Three lower bounds compared for a well between two plateaus

(a) A particle on the line has H = −d²/dx² + V with V = 12 tanh⁴x − (1/2) tanh²x + (1/2) tanh x (ħ²/2m = 1). E₀ is its lowest energy. Bound E₀ by a solvable potential, by a factorization and by Temple's inequality.
(b) As in (a), with V = 20 tanh⁴x − (1/2) tanh²x + (1/2) tanh x.

Bounds are rounded outwards (lower ones down, upper ones up), and energy variances are rounded up. Gaps, percentages and ratios of misses come from the rounded numbers as printed.

(a) Put t = tanh x ∈ (−1, 1), so that t′ = 1 − t² and V = 12t⁴ − t²/2 + t/2, which tends to 11 on the left and 12 on the right.

The Rosen–Morse potential V₀ = 15t²/4 + t/2 has levels eₙ = 15/4 − (3/2 − n)² − (1/16)/(3/2 − n)² while 3/2 − n > 1/2, and a continuum from 13/4. Since
  V − V₀ + 2/5 = 12t⁴ − 17t²/4 + 2/5 = 12(t² − 17/96)² + 91/3840 ≥ 0
min–max gives E₀ ≥ 53/36 − 2/5 = 193/180.

For real W(x), integrating ‖ψ′ + Wψ‖² by parts gives H = A†A + U, with A = d/dx + W and U = V + W′ − W². As A†A ≥ 0, E₀ ≥ inf U, and a number lies under U if the difference can be written with no negative term. With W = bt³ + at, U = −b²t⁶ + (−2ab − 3b + 12)t⁴ + (−a² − a + 3b − 1/2)t² + t/2 + a, and inf U is largest near a = 1.58 and b = 1.52. For W = 3t³/2 + 3t/2,
  W′ = −9t⁴/2 + 3t² + 3/2 and W² = 9t⁶/4 + 9t⁴/2 + 9t²/4
  U = −9t⁶/4 + 3t⁴ + t²/4 + t/2 + 3/2
  U − 11/8 = −9t⁶/4 + 3t⁴ + t²/4 + t/2 + 1/8 = (t + 1/3)²[(t − 1/3)²[(9/4)(t + 1)(1 − t) + 1/4] + 31/39] + (1/26)(t − 7/18)² ≥ 0
so E₀ ≥ 11/8 = 1.375.

Let E₁ be the bottom of the rest of the spectrum. The Rosen–Morse potential V₀ = 35t²/4 + 5t/8 has levels eₙ = 35/4 − (5/2 − n)² − (25/256)/(5/2 − n)² while 5/2 − n > √5/4, and a continuum from 65/8. Since
  V − V₀ + 15/8 = 12t⁴ − 37t²/4 − t/8 + 15/8 = 12(t + 5/8)²(t − 5/8)² + (1/8)(t − 1/2)² + 13/1024 ≥ 0
min–max gives E₁ ≥ 3719/576 − 15/8 = 2639/576 > 9/2. If E₁ ≥ ρ, then (H − E₀)(H − ρ) ≥ 0, so a state of mean energy η < ρ and variance σ² gives Temple's bounds η − σ²/(ρ − η) ≤ E₀ ≤ η.

For ψ = φ = (sech x)^(9/4), (H − 9/4)ψ = (12t⁴ − 125t²/16 + t/2)φ. Averaging over the normalized φ², (n + 9/2)⟨tⁿ⁺¹⟩ = n⟨tⁿ⁻¹⟩, so ⟨t⟩ = 0, ⟨t²⟩ = 2/11, ⟨t³⟩ = 0, ⟨t⁴⟩ = 4/55, ⟨t⁵⟩ = 0, ⟨t⁶⟩ = 8/209 and ⟨t⁸⟩ = 112/4807. Then
  (ψ, (H − 9/4)ψ) = ⟨12t⁴ − 125t²/16 + t/2⟩ = 48/55 − 125/88 = −241/440
  ‖(H − 9/4)ψ‖² = ⟨144t⁸ − 375t⁶/2 + 12t⁵ + 15625t⁴/256 − 125t³/16 + t²/4⟩ = 16128/4807 − 1500/209 + 3125/704 + 1/22 = 203801/307648
so η = 9/4 − 241/440 = 749/440 and σ² = 203801/307648 − (241/440)² < 0.363. Thus E₀ ≥ 749/440 − 0.363/(9/2 − 749/440) > 1.572.

So 1.572 ≤ E₀ ≤ 1.703, a gap of 7.4% of the zero-point energy (1.78). Numerically (uncertified) E₀ ≈ 1.6702. On the same scale the lower bounds 1.072, 1.375 and 1.572 miss it by 34%, 17% and 5.5%, and the upper by 1.8%. Here Temple's inequality comes 0.2952/0.0982 ≈ 3.0 times closer than the factorization.

(b) Put t = tanh x ∈ (−1, 1), so that t′ = 1 − t² and V = 20t⁴ − t²/2 + t/2, which tends to 19 on the left and 20 on the right.

The Rosen–Morse potential V₀ = 6t² + t/2 has levels eₙ = 6 − (2 − n)² − (1/16)/(2 − n)² while 2 − n > 1/2, and a continuum from 11/2. Since
  V − V₀ + 5/9 = 20t⁴ − 13t²/2 + 5/9 = 20(t² − 1/6)² + t²/6 ≥ 0
min–max gives E₀ ≥ 127/64 − 5/9 = 823/576.

With W = bt³ + at, U = −b²t⁶ + (−2ab − 3b + 20)t⁴ + (−a² − a + 3b − 1/2)t² + t/2 + a, and inf U is largest near a = 2.04 and b = 2.09. For W = 2t³ + 2t,
  W′ = −6t⁴ + 4t² + 2 and W² = 4t⁶ + 8t⁴ + 4t²
  U = −4t⁶ + 6t⁴ − t²/2 + t/2 + 2
  U − 11/6 = −4t⁶ + 6t⁴ − t²/2 + t/2 + 1/6 = (t + 1/3)²[(t − 1/3)²[4(t + 1)(1 − t) + 10/9] + 2665/4104] + (49/1368)(t + 59/63)² ≥ 0
so E₀ ≥ 11/6 > 1.833.

The Rosen–Morse potential V₀ = 12t² + 3t/5 has levels eₙ = 12 − (3 − n)² − (9/100)/(3 − n)² while 3 − n > √30/10, and a continuum from 57/5. Since
  V − V₀ + 9/4 = 20t⁴ − 25t²/2 − t/10 + 9/4 = 20(t² − 1/3)² + (5/6)(t − 3/50)² + 223/9000 ≥ 0
min–max gives E₁ ≥ 3191/400 − 9/4 = 2291/400 > 11/2.

For ψ = φ = sech³x, (H − 3)ψ = (20t⁴ − 25t²/2 + t/2)φ. Averaging over the normalized φ², (n + 6)⟨tⁿ⁺¹⟩ = n⟨tⁿ⁻¹⟩, so ⟨t⟩ = 0, ⟨t²⟩ = 1/7, ⟨t³⟩ = 0, ⟨t⁴⟩ = 1/21, ⟨t⁵⟩ = 0, ⟨t⁶⟩ = 5/231 and ⟨t⁸⟩ = 5/429. Then
  (ψ, (H − 3)ψ) = ⟨20t⁴ − 25t²/2 + t/2⟩ = 20/21 − 25/14 = −5/6
  ‖(H − 3)ψ‖² = ⟨400t⁸ − 500t⁶ + 20t⁵ + 625t⁴/4 − 25t³/2 + t²/4⟩ = 2000/429 − 2500/231 + 625/84 + 1/28 = 1317/1001
so η = 3 − 5/6 = 13/6 and σ² = 1317/1001 − (5/6)² < 0.622. Thus E₀ ≥ 13/6 − 0.622/(11/2 − 13/6) = 29701/15000 > 1.980.

So 1.980 ≤ E₀ ≤ 2.167, a gap of 8.4% of the zero-point energy (2.22). Numerically (uncertified) E₀ ≈ 2.1317. On the same scale the lower bounds 1.428, 1.833 and 1.980 miss it by 32%, 13% and 6.8%, and the upper by 1.6%. Here Temple's inequality comes 0.2987/0.1517 ≈ 2.0 times closer than the factorization.